One qubit and one mode with anisotropic coupling

With Pauli matrices X, Y, Z and an untruncated oscillator a, in units of a's quantum,
H = Z + a†a + [(0.8X + 0.4iY)a† + h.c.].
Bound the ground energy E from below, by sums of squares and by constraints on the ground state's moments.

Bounds are rounded outwards (lower ones down, upper ones up). Gaps and percentages come from the printed numbers, unless stated otherwise.

H is real and commutes with Z(−1)^(a†a). A Ritz state with up to 8 quanta gives E ≤ −1.44358242, which is S ≈ 0.444 below the uncoupled level at −1.000. Dropping the square A†A with A = 0.8X + 0.4iY + a leaves −0.8 + 1.64Z, so E ≥ −2.4400, a gap of 2.2 S.

Any other squares A†A may be dropped too, if what remains acts on the qubit alone. Letting A combine a, a† and qubit operators of the same symmetry gives −1.5486, closing 89% of that gap. Further terms in A, the best pair first:
Za and Za†: −1.4476, 99.6% closed.

Rounded, such a certificate is H = R + Σ Qᵢⱼvᵢ†vⱼ, with Q positive semidefinite and given by its lower triangle:
v = (X, iY, a, a†, Za, Za†),
Q = [0.66; −0.58, 0.66; 0.19, −0.01, 0.41; 0.21, −0.21, 0, 0.09; −0.01, 0.19, 0.08, 0, 0.41; −0.21, 0.21, 0, −0.08, 0, 0.09].
Expanding reproduces H's terms with oscillators, here up to adjoints:
Xa: 0.19 + 0.21 + 0.19 + 0.21 = 0.8
iYa: 0.01 − 0.21 + 0.01 − 0.21 = −0.4
a†a: 0.41 + 0.09 + 0.41 + 0.09 = 1
Za†a: 2·0.08 − 2·0.08 = 0
What remains is R = −1.5, so E ≥ −1.5. This short version closes 94% of the first gap.

Allowing every A that is linear in the oscillator is the same as minimizing ⟨H⟩ over moments of degree 2 with all ⟨A†A⟩ ≥ 0, and gives −1.4476. An eigenstate also has ⟨[H, O]⟩ = 0, which that optimum violates. For example, with shares from unrounded bounds:
[H, Xa] = −0.8 + 0.4Z − Xa + 2iYa − 0.8(Za² − Za†a) has the mean 0.042. Imposed alone, it closes 14% of what is left.
[H, iYa] = 0.4 − 0.8Z + 2Xa − iYa − 1.6(Za² + Za†a) has the mean 0.042. Imposed alone, it closes 5.7% of what is left.
A ground state has ⟨O†[H, O]⟩ ≥ 0 as well, since O cannot lower its energy. One case limits the fourth moment:
O = a²: ⟨1.6Xa†²a + 0.8iYa†²a + 2a†²a²⟩ ≤ 0.

In the table O runs over the products whose commutator fits the degree, and ⟨Oᵢ†[H, Oⱼ]⟩ is a positive matrix.
constraints | moments | lower bound | gap/S | time
degree 2: squares | 7 | −1.4476 | 0.0090 | 10 ms
and [H, O] | 7 | −1.4454 | 0.0041 | 10 ms
and O†[H, O] | 7 | −1.4454 | 0.0041 | 20 ms
degree 4: squares alone | 17 | −1.4476 | 0.0090 | 30 ms
and O†[H, O] for O = a² | 17 | −1.443617 | 7.8e-5 | 10 ms
and [H, O] | 17 | −1.443601 | 4.2e-5 | 10 ms
and O†[H, O] | 17 | −1.44358282 | 9.0e-7 | 30 ms
Squares of degree 4 alone gain nothing, as their quartic terms cannot cancel. The solver's residuals are bounded with the ground state's ‖aᵏψ‖ ≤ 1.2ᵏ, which follows from taking those powers for O. Maximizing ⟨H⟩ under the last row's constraints gives E ≤ −1.4435821 with no trial state.

With ⟨H⟩ held below the Ritz bound, the sixth row encloses these moments of the equal mixture of ground states:
moment | first row's optimum (uncertified) | proved
⟨Z⟩ | −0.752 | [−0.7592, −0.7590]
⟨Xa⟩ | −0.408 | [−0.3891, −0.3890]
⟨iYa⟩ | 0.266 | [0.2703, 0.2704]
⟨a²⟩ | 0.220 | [0.2030, 0.2032]
⟨a†a⟩ | 0.170 | [0.1542, 0.1543]